Temple's bound for an excited level of H₄³⁺ as a piece of the triangular lattice

Nuclei 1–4, each of charge 1, are fixed in the xy plane at (0,1), (1,0), (2,1) and (4,1), with x in units of 1.5 and y in units of 1.5√3. An electron in ℝ³, at distances r₁, …, r₄ from them, has H = −½Δ − 1/r₁ − 1/r₂ − 1/r₃ − 1/r₄ in atomic units. We enclose the lowest level E that transforms like z under Cs, about the centroid, from a trial function's mean ⟨H⟩ and variance σ².

Bounds are rounded outwards (lower ones down, upper ones up), and gaps come from the printed numbers. Each basis's ⟨H⟩ and Eckart's numerator are rounded up, and ρ and Eckart's denominator down.

The point group is Cs, and no two sites are equivalent. The distances, which the sums use unrounded, are
site | to 1 | to 2 | to 3 | to 4 | others' charge/distance, summed
1 | 0 | 3 | 3 | 6 | 0.833
2 | 3 | 0 | 3 | 5.20 | 0.859
3 | 3 | 3 | 0 | 3 | 1.00
4 | 6 | 5.20 | 3 | 0 | 0.692

All trial functions below have E's symmetry. If ρ is at most the next level of that symmetry, then ⟨(H−E)(H−ρ)⟩ ≥ 0, so E ≥ ⟨H⟩ − σ²/(ρ − ⟨H⟩) once ⟨H⟩ < ρ. Birman–Schwinger with N Sturmian shells on each of the 4 sites and a bounded tail certifies these floors under the first three such levels:
N | lowest | second | third | time
2 | −1.20 | −1.14 | −1.09 | 80 ms
4 | −0.932 | −0.748 | −0.672 | 70 ms
6 | −0.917 | −0.713 | −0.643 | 0.1 s
8 | −0.915 | −0.708 | −0.640 | 0.3 s
12 | −0.915 | −0.707 | −0.639 | 4.3 s
13 | −0.9143 | −0.7068 | −0.6384 | 8.4 s
So take ρ = −0.707.

Now give each site Gaussians with exponents 0.008×2.5ʲ, j = 0–16 for p, 0–7 for d and 2–5 for f, and keep their combinations of that symmetry; the interval integrals take 11 s. Temple uses the Ritz vector, and Lehmann's bound is Temple's maximized over the basis, which grows in j or in angular momentum, whichever gives the smaller σ². The split is the percentage of σ² within 0.12 of a site, from 0.12 to 1.2, and beyond 1.2 (uncertified).
basis | size | ⟨H⟩ | σ² ≤ | split | Temple | Lehmann | its gap/(−E)
p, j≤4 | 20 | −0.9026 | 0.0152 | 1/43/56 | −0.981 | −0.968 | 7.2%
pd, j≤4 | 60 | −0.9120 | 0.00820 | 1/78/21 | −0.952 | −0.950 | 4.2%
pd, j≤6 | 84 | −0.91375 | 0.00150 | 6/44/50 | −0.9211 | −0.9207 | 0.76%
pdf, j≤6 | 132 | −0.91409 | 0.000799 | 11/80/9 | −0.9180 | −0.9179 | 0.42%
pdf, j≤8 | 148 | −0.914118 | 0.000104 | 35/22/43 | −0.91463 | −0.91460 | 0.053%
pdf, j≤11 | 160 | −0.914118 | 5.24×10⁻⁵ | 3/11/86 | −0.91438 | −0.91434 | 0.024%
pdf, j≤16 | 180 | −0.914118 | 5.16×10⁻⁵ | 1/11/88 | −0.91437 | −0.91434 | 0.024%
In the last row Temple's bound is 5.16×10⁻⁵/0.207 ≈ 0.00025 under ⟨H⟩, and doesn't beat the Sturmian floor −0.9143.

Raising the top exponent from 2.0 to 12 divides σ² by 7.7 and lifts Temple's bound by 0.0034, while the unrounded ⟨H⟩ moves by 2×10⁻⁵.

Leaving out some of the 180 functions moves the two unrounded bounds as follows:
left out | ⟨H⟩ rises by | Lehmann falls by
j>8 | 2.3×10⁻⁷ | 0.00026
exponents up to 0.02 | 1.2×10⁻⁶ | 6.8×10⁻⁶
d | 0.0056 | 0.0095
f | 0.00034 | 0.0030
those on {1} | 0.0019 | 0.0017
those on {2} | 0.0036 | 0.0033
those on {3} | 0.0091 | 0.016
those on {4} | 0.00030 | 0.00037

The second level's floor from N = 2, −1.14, is under E itself and can't serve as ρ. With ρ = −0.748 from N = 4, Temple's last gap would be 0.00031 in place of 0.00025. Lehmann's method with two levels under ρ = −0.639 gives E ≥ −0.91429. Its floor for the second level of this symmetry is no better than the Sturmian one, which, with the second Ritz value, puts that level in [−0.70680, −0.70651], which is [0.20731, 0.20778] above E. By Eckart's inequality, at most (⟨H⟩ − E)/(ρ − E) ≤ 0.00018/0.207 ≤ 0.00087 of the last Ritz vector's squared norm lies outside the true state. Altogether −0.91429 ≤ E ≤ −0.914118.